Stretching zero-point energy of vinyl cyanate

Consider the 7 bonds of vinyl cyanate (SMILES C=COC#N), with the dihedral C–C–O–C near 180°, leaving out all other motion: 1 is C–C (1.327 Å, a = 1.85 Å⁻¹); 2 is C–O (1.400 Å, a = 2.12 Å⁻¹); 3 is C–O (1.290 Å, a = 2.21 Å⁻¹); 4 is C–N (1.162 Å, a = 2.19 Å⁻¹); 5 is C–H (1.093 Å, a = 1.91 Å⁻¹); 6 is C–H (1.092 Å, a = 1.9 Å⁻¹); 7 is C–H (1.090 Å, a = 1.9 Å⁻¹). With Δrᵢ a bond's extension and aᵢ its Morse parameter, let xᵢ = aᵢΔrᵢ ∈ ℝ, pᵢ = −i∂/∂xᵢ and yᵢ = 1 − exp(−xᵢ). Wilson's kinetic matrix and B3LYP/def2-SVP force constants, rounded and without couplings under 0.4%, give symmetric matrices g and f. In cm⁻¹, H = p·gp + y·fy, with

p·gp = 9.62p₁² + 11.1p₂² + 12p₃² + 12.5p₄² + 66.1p₅² + 65.5(p₆² + p₇²) − 5.5p₁p₂ − 5.8p₁p₅ − 5.2p₁p₆ − 4.8(p₁p₇ + p₂p₃) − 4.7p₂p₅ − 14p₃p₄ − 5p₆p₇,
y·fy = 75300y₁² + 30500y₂² + 46200y₃² + 101000y₄² + 39000y₅² + 39700y₆² + 40100y₇² + 7400y₁y₂ + 670y₁y₅ + 470y₁y₆ + 3700y₂y₃ − 2000y₂y₄ + 1200y₂y₅ + 4400y₃y₄.

Bound its lowest eigenvalue E. All claims are about this model, not about experiment.

Bounds, including any figure marked "at least", are rounded outwards (lower ones down, upper ones up); within lower bounds, ε and d·η/2 are rounded up, and the bonds' energies down. The percentages below come from the printed numbers.

Uncoupled, each bond would be a Morse oscillator with energy √(gᵢᵢfᵢᵢ) − gᵢᵢ/4, in all 848.704 + 579.075 + 741.580 + 1120.485 + 1589.059 + 1596.185 + 1604.288 = 8079.376. Since |2gᵢⱼpᵢpⱼ| ≤ ε(gᵢᵢpᵢ² + gⱼⱼpⱼ²) for ε = |gᵢⱼ|/√(gᵢᵢgⱼⱼ), and likewise for f, paying for the cross terms leaves the shares (0.417, 0.438, 0.22, 0.428, 0.797, 0.857, 0.865) of the gᵢᵢ and (0.91, 0.835, 0.917, 0.948, 0.975, 0.995, 1) of the fᵢᵢ. So E ≥ 523.28 + 350.66 + 333.77 + 714.38 + 1402.18 + 1475.04 + 1493.13 = 6292.44, and with one quantum in bond 3 the next level is at least 6956.02.

Completing a square with any vector field F(x) gives p·gp ≥ div F − F·g⁻¹F. Take F = N(y − η) for a matrix N with diagonal d, so that div F = Σdᵢ(1 − yᵢ), and put η = f⁻¹d/2. What remains is a quadratic form, and

E ≥ tr N − d·η/2 whenever f − Nᵀg⁻¹N ⪰ 0.

For N = diag(566.1, 363.6, 381, 753.9, 1472, 1505.5, 1517.3) that matrix has the pivots 37600, 16200, 26300, 13700, 3210, 3150, 3.40, and E ≥ 6559.4 − 46.41. The choice N = √(gf) makes the matrix vanish. Its trace is half the sum of the harmonic frequencies 976.0, 1228.9, 1680.0, 2418.9, 3180.0, 3220.1, 3294.9, which before their rounding is at least 7999.41. It has d = (835.42, 559.70, 683.24, 1087.24, 1603.33, 1611.07, 1619.42) and η = (0.00500, 0.00793, 0.00682, 0.00531, 0.0204, 0.0203, 0.0202), whose unrounded values give d·η/2 ≤ 58.55.

From above, take the product of exp(−bᵢ(1 − mᵢ)xᵢ + bᵢyᵢ), with b = (88.47, 52.42, 62.05, 89.89, 24.29, 24.62, 24.74) and means ⟨y⟩ = m = (0.00509, 0.00825, 0.00747, 0.00548, 0.0204, 0.0203, 0.0202). Its energy is 4010.37 (kinetic) + 4010.51 (variances) + 59.54 (m·fm). Ritz's method multiplies it by polynomials in y. Each distance below is to the best opposite bound, 7940.86 or 7941.28, relative to the anharmonic correction 58.55.

method | bound | distance | time
N diagonal | ≥ 6512.99 | 2440% | 30 ms
N on bonds that meet (23 entries) | ≥ 7891.4 | 85% | 50 ms
N full (49 entries) | ≥ 7940.86 | 0.72% | 10 ms
degree 0 (1 function) | ≤ 8080.5 | 238% | 40 ms
degree 2 (36 functions) | ≤ 7952.4 | 20% | 50 ms
degree 4 (330 functions) | ≤ 7942.3 | 2.5% | 70 ms
degree 6 (1716 functions) | ≤ 7941.37 | 0.87% | 100 ms
degree 8 (6435 functions) | ≤ 7941.28 | 0.72% | 300 ms

Temple's inequality cannot start, since 6956.02 is 985 below the trial energy. So 7940.86 ≤ E ≤ 7941.28 for vinyl cyanate, and the uncoupled value is too high by at least 130.

Forcing some entries of N to zero, and maximizing its trace again, shows what the 5 kinds of pair with the largest |NᵢⱼNⱼᵢ| are worth; the loss is the fall in the lower bound. Couplings are relative to the geometric mean of the diagonal, and the correlation of the y's is the Ritz state's.

pairs | bonds | in g | in f | correlation | loss
(3,4) | C–O, C–N | −0.572 | 0.032 | −0.323 | 520
(1,2) | C–C, C–O | −0.266 | 0.077 | −0.175 | 130
(1,5) | C–C, C–H | −0.115 | 0.006 | −0.058 | 120
(2,3) | C–O, C–O | −0.208 | 0.049 | −0.143 | 84
(1,6) | C–C, C–H | −0.104 | 0.004 | −0.052 | 100

For other masses, recalculate the full N, and the Ritz value at degree 8 with b and m adapted to the new g. A deuteron on bond 5 makes g₅₅ = 35.61 and 7516.38 ≤ E ≤ 7516.81. A deuteron on bond 6 makes g₆₆ = 35.33 and 7517.53 ≤ E ≤ 7517.96. A deuteron on bond 7 makes g₇₇ = 35.33 and 7515.75 ≤ E ≤ 7516.17. In this model deuterium therefore prefers bond 7 (C–H), by at least 0.21 cm⁻¹.

Gaps and ratios use the printed bounds unless stated. Intermediate decimals and uncertified values are each rounded from full precision. The final lower bound is that of the full N, kept to eight decimals.